Intermediate Hamiltonians for the isochrone potential

In the continuum in three dimensions, H = −½∇² + V(r) (ħ = 1, unit mass), with V(r) = −1/(1 + √(1 + r²)). Bound the lowest level E with ℓ = 2 and with ℓ = 3, by splitting off a solvable Coulomb Hamiltonian H₀ and projecting the rest on N functions. Errors, in brackets, are relative to the binding energy.

Bounds are rounded outwards (lower ones down, upper ones up), and the Sturmians' κ and Z in the safe direction. Errors come from the printed numbers.

Write H = H₀ + W with W > 0. By Cauchy–Schwarz, W ≥ Σ|i⟩(B⁻¹)ᵢⱼ⟨j| for any N functions, where Bᵢⱼ = ⟨i|1/W|j⟩. Bazley takes H₀'s lowest eigenstates, so the levels are bounded below by those of an N×N matrix, but capped at the first level of H₀ that is left out. Ritz's upper bound uses ⟨i|W|j⟩ in place of B⁻¹. Integrals and eigenvalues are enclosed in interval arithmetic, and errors are measured from the middle of a validated node count's interval. The tables give that matrix's lowest eigenvalue, the cap, and the resulting bounds.

For ℓ = 2, −0.044550258 < E < −0.044550257, and the next level is between −0.02643 and −0.02642. The base potential −1.05/r leaves W = 1.05/r − 1/(1 + √(1 + r²)). H₀'s levels begin −49/800, −441/12800 and −0.02205, and its first two reduced radial functions are r³e^(−7r/20) and (1 − 7r/80)r³e^(−21r/80). In the first, ⟨1/W⟩ ≈ 72.9056, whose inverse 0.0137164 replaces ⟨W⟩ ≈ 0.0207621. For N = 2, with normalized functions, B ≈ [[72.9056, −39.6826], [−39.6826, 210.826]] and B⁻¹ ≈ [[0.0152820, 0.00287645], [0.00287645, 0.00528467]].
N | matrix's lowest | cap | lower | Ritz | lower, next level
1 | −0.04753 | −441/12800 | −0.0476 (6.8%) | −0.0404 (9.3%) | −0.0345 (31%)
2 | −0.04645 | −0.02205 | −0.0465 (4.4%) | −0.04364 (2.0%) | −0.0287 (8.6%)
3 | −0.04612 | −49/3200 | −0.0462 (3.7%) | −0.04393 (1.4%) | −0.0281 (6.3%)
4 | −0.04597 | −9/800 | −0.0460 (3.3%) | −0.04404 (1.1%) | −0.0279 (5.6%)
6 | −0.04583 | −49/7200 | −0.0459 (3.0%) | −0.04412 (0.97%) | −0.0277 (4.8%)

The deeper base −2.6/r, tuned for N = 6, has the levels −169/450, −0.21125 and −0.1352. In its lowest state, ⟨1/W⟩ ≈ 2.230673, whose inverse 0.448295 replaces ⟨W⟩ ≈ 0.542339. For N = 2, with normalized functions, B ≈ [[2.230673, −0.7937597], [−0.7937597, 4.716201]] and B⁻¹ ≈ [[0.476854, 0.0802568], [0.0802568, 0.225543]].
N | matrix's lowest | cap | lower | Ritz | lower, next level
1 | 0.0727 | −0.21125 | −0.212 (376%) | 0.167 (475%) | −0.212 (702%)
2 | −0.03349 | −0.1352 | −0.1352 (203%) | −0.0273 (39%) | −0.136 (415%)
3 | −0.044018 | −169/1800 | −0.0939 (111%) | −0.04359 (2.2%) | −0.0939 (255%)
4 | −0.04454895 | −169/2450 | −0.0690 (55%) | −0.0445413 (0.020%) | −0.0690 (161%)
6 | −0.04455166 | −169/4050 | −0.0445517 (0.0032%) | −0.0445485 (0.0039%) | −0.0418 (58%)
The cap sets the lower bound on E at N = 1, 2, 3 and 4.

Bound Coulomb states are not complete, but the Sturmians Sₙ, which are r³ e^(−κr) times Laguerre polynomials orthonormal in the weight 1/r, are. With a base −Z/r, they make H₀ + ½κ² diagonal, with entries κ(n + 3) − Z for n = 0, 1, …. Projecting W on Sₙ/r then proves E ≥ −½κ² if that diagonal plus B⁻¹ is positive, and no omitted entry is negative. Any Z ≥ 1 keeps W positive, and Z is taken about as large as the omitted entries allow. The Ritz column uses its own κ, at which −½κ² is its result. For N = 1, κ = 0.29863 and Z = 1.19 give the entries −0.29411 and 0.00452, and B⁻¹ ≈ 0.294128 lifts the first to 0.000018. For N = 2, κ = 0.298507 and Z = 1.49 give the entries −0.594479, −0.295972 and 0.002535. Then B ≈ [[1.674790496, −0.1111923449], [−0.1111923449, 1.697490869]], and the sum [[0.005218647, 0.03928256], [0.03928256, 0.2957060]] has determinant 6.6×10⁻⁸.
N | κ | Z | lower | Sturmian Ritz | time
1 | 0.29863 | 1.19 | −0.044590 (0.089%) | −0.04398 (1.3%) | 0.2 s
2 | 0.298507 | 1.49 | −0.0445533 (0.0068%) | −0.044518 (0.072%) | 0.5 s
3 | 0.2984988 | 1.79 | −0.04455077 (0.0012%) | −0.0445451 (0.012%) | 0.7 s
4 | 0.2984978 | 2 | −0.04455047 (0.00048%) | −0.0445490 (0.0028%) | 1 s
From below, three Sturmians beat the best result with six bound states.

For ℓ = 3, −0.027482169 < E < −0.027482168, and the next level is between −0.018035 and −0.018034. With the base −1.05/r, H₀'s levels begin −441/12800, −0.02205 and −49/3200, and its first two reduced radial functions are r⁴e^(−21r/80) and (1 − 21r/400)r⁴e^(−21r/100). In the first, ⟨1/W⟩ ≈ 165.629, whose inverse 0.00603759 replaces ⟨W⟩ ≈ 0.00798852. For N = 2, with normalized functions, B ≈ [[165.629, −75.4937], [−75.4937, 371.933]] and B⁻¹ ≈ [[0.00665311, 0.00135043], [0.00135043, 0.00296276]].
N | matrix's lowest | cap | lower | Ritz | lower, next level
1 | −0.028416 | −0.02205 | −0.02842 (3.4%) | −0.0264 (3.9%) | −0.0221 (23%)
2 | −0.028005 | −49/3200 | −0.02801 (1.9%) | −0.02725 (0.84%) | −0.01889 (4.7%)
3 | −0.027883 | −9/800 | −0.02789 (1.5%) | −0.02734 (0.52%) | −0.01859 (3.1%)
4 | −0.027827 | −441/51200 | −0.02783 (1.3%) | −0.02737 (0.41%) | −0.01848 (2.5%)
6 | −0.027777 | −0.0055125 | −0.02778 (1.1%) | −0.027402 (0.29%) | −0.01840 (2.0%)

The deeper base −2.3/r, tuned for N = 6, has the levels −529/3200, −0.1058 and −529/7200. In its lowest state, ⟨1/W⟩ ≈ 5.52035, whose inverse 0.181148 replaces ⟨W⟩ ≈ 0.208262. For N = 2, with normalized functions, B ≈ [[5.52035, −1.75864], [−1.75864, 10.0043]] and B⁻¹ ≈ [[0.191894, 0.0337328], [0.0337328, 0.105887]].
N | matrix's lowest | cap | lower | Ritz | lower, next level
1 | 0.01584 | −0.1058 | −0.1058 (285%) | 0.0430 (256%) | −0.1058 (487%)
2 | −0.02291 | −529/7200 | −0.0735 (167%) | −0.0205 (25%) | −0.0735 (308%)
3 | −0.027249 | −529/9800 | −0.0540 (96%) | −0.02706 (1.5%) | −0.0540 (199%)
4 | −0.02748103 | −529/12800 | −0.0414 (51%) | −0.0274786 (0.013%) | −0.0414 (130%)
6 | −0.027482299 | −0.02645 | −0.02748230 (0.00048%) | −0.02748199 (0.00065%) | −0.0265 (47%)
The cap sets the lower bound on E at N = 1, 2, 3 and 4.

With Sturmians, the entries are κ(n + 4) − Z. For N = 1, κ = 0.234482 and Z = 1.17 give the entries −0.232072 and 0.00241, and B⁻¹ ≈ 0.2320758 lifts the first to 3.8×10⁻⁶. For N = 2, κ = 0.234448 and Z = 1.4 give the entries −0.462208, −0.22776 and 0.006688. Then B ≈ [[2.1591517, −0.098522706], [−0.098522706, 2.1716638]], and the sum [[0.001897612, 0.02105526], [0.02105526, 0.2336717]] has determinant 9.4×10⁻⁸.
N | κ | Z | lower | Sturmian Ritz | time
1 | 0.234482 | 1.17 | −0.0274910 (0.032%) | −0.02736 (0.44%) | 0.2 s
2 | 0.234448 | 1.4 | −0.02748294 (0.0028%) | −0.0274749 (0.026%) | 0.5 s
3 | 0.23444521 | 1.64 | −0.02748228 (0.00041%) | −0.0274810 (0.0043%) | 0.8 s
From below, three Sturmians beat the best result with six bound states.